The saturation field of the periodic Anderson model on the square lattice of columnar dimers

Spin-½ electrons move on an infinite two-dimensional lattice with sites A and B in each cell. Each site i also has a second orbital, labelled i′. Each cell's bonds, with the far end's cell offset in brackets, are of three types:
  α (dimers): A–B, with t = 1
  β (between dimers): B–A(1,0), with t = 0.7
  γ (between dimers): A–A(0,1), B–B(0,1), with t = 0.7
Each site has four bonds.

  H = −Σ_bonds t T_ij + Σ_sites [U₂ d_i′ − v T_ii′],

with T_ij = Σ_σ (c†_iσ c_jσ + h.c.), n_i = n_i↑ + n_i↓ and d_i = n_i↑ n_i↓. Here U₂ = 6 and v = 1.5. There are n = 2 electrons per site, or 4 per cell. A field adds −ω times the total Sᶻ. What is the least ω = ω_c at which the state with all spins up is a ground state?

Bounds are rounded outwards (lower ones down, upper ones up), and Lanczos's values of Δ up. Percentages come from the printed bounds.

A lower bound on ω_c. The polarized state cannot hop, and is an eigenstate of H with energy 0 per site. If one flipped spin changes H by Δ, a dilute gas of them wins for ω < −Δ. Apply S⁻_A − S⁻_B, summed over the cells R with phase exp(ik·R) at k = (0, π). Lanczos's recursion from this state has the diagonal elements 0, 675/719, ≈1.7101, ≈2.2805, ≈1.3610 and squared couplings 14.38, ≈21.240, ≈20.351, ≈20.814. Numbers marked ≈ are rounded from exact fractions, which the later steps use. Two vectors give Δ ≤ −3.3516, and further ones −5.0503, −5.7982 and −6.2162.
A larger basis has every configuration, up to translation, that H reaches in a few steps from a flip within one site. With 88 of them, the lowest Δ is about −4.371 at k = (0, 0), −5.169 at (0, π/2), −5.671 at (0, π), −5.178 at (2π/3, 2π/3), −3.974 at (π, 0), −4.736 at (π, π/2) and −5.237 at (π, π). At k = (0, π) the proved bounds are:
steps | configurations | ω_c is at least
1 | 32 | 4.3645
2 | 88 | 5.6708
3 | 176 | 6.2327
4 | 296 | 6.5158
6 | 632 | 6.7718
7 | 848 | 6.8357
The flip can also fall apart. A hole at k = (0, π) changes H by at most −3.7069, and a distant down electron at k = (0, 0) by at most −3.3408, so ω_c ≥ 7.0477, which is better.

An upper bound. Spread the terms of one cell of H − ωSᶻ − μ Σ (n_i + n_i′) over equivalent places in a cluster operator h, or in several (I, II, …). The whole is then a positive sum of symmetric copies of these, so if all spins up is lowest in each, it is an exact ground state. The table has the least ω for which this was proved, with each type of term's total shared equally and with the shares optimized. In equal sharing, each of several clusters counts once for every symmetric copy that it has per cell. All sites are equivalent. Sites are named by position, so B10 is site B of cell (1,0).
row | sites | bonds | equal weights | optimized | excess over 7.0477 | seconds
(a) | A00 B00; B00 A10; A00 A01 | 1α; 1β; 1γ | 8.732 | 7.069 | 0.30% | 0.3
(b) | A00 B00 A01; A00 B00 A10 | 1α 1γ; 1α 1β | 7.779 | 7.062 | 0.20% | 1

Row (a), with sites numbered from 1 as listed, has bonds α 12 in I, β 12 in II and γ 12 in III. At ω = 7.07 and μ = 0.185, take
  h on I = −0.739(T_11′ + T_22′)/2 − T_12 + 2.964(d_1′ + d_2′)/2 − 0.089(n_1 + n_2)/2 − 0.092(n_1′ + n_2′)/2 − 4.429(Sᶻ_1 + Sᶻ_2)/2 − 3.478(Sᶻ_1′ + Sᶻ_2′)/2.
  h on II = −0.753(T_11′ + T_22′)/2 − 0.7 T_12 + 3.01(d_1′ + d_2′)/2 − 0.091(n_1 + n_2)/2 − 0.09(n_1′ + n_2′)/2 − 3.237(Sᶻ_1 + Sᶻ_2)/2 − 3.55(Sᶻ_1′ + Sᶻ_2′)/2.
  h on III = −1.508(T_11′ + T_22′)/2 − 1.4 T_12 + 6.026(d_1′ + d_2′)/2 − 0.19(n_1 + n_2)/2 − 0.188(n_1′ + n_2′)/2 − 6.474(Sᶻ_1 + Sᶻ_2)/2 − 7.112(Sᶻ_1′ + Sᶻ_2′)/2.
All spins up has −4.1345, −3.5745 and −7.171. With Sᶻ lower by ½, 1, 3/2, … the lowest levels exceed that by about 0.002, 0.0007, 0.77, 1.71, 2.54, 3.54, 5.71, 7.91 on I; 0.002, 0.0006, 0.72, 1.63, 2.48, 3.52, 5.15, 6.79 on II; 0.002, 0.0007, 1.44, 3.27, 4.96, 7.05, 10.31, 13.59 on III. So ω_c ≤ 7.07. The table's 7.069 has a separate certificate, not shown, with less rounded coefficients.

Row (b) is best, and equal weights reach only 7.779. Result: 7.0477 ≤ ω_c ≤ 7.062. So no larger complex can lie more than 0.0143 per flip below the best of the trial states. The upper bound comes from row (b), by a separate certificate that is not shown.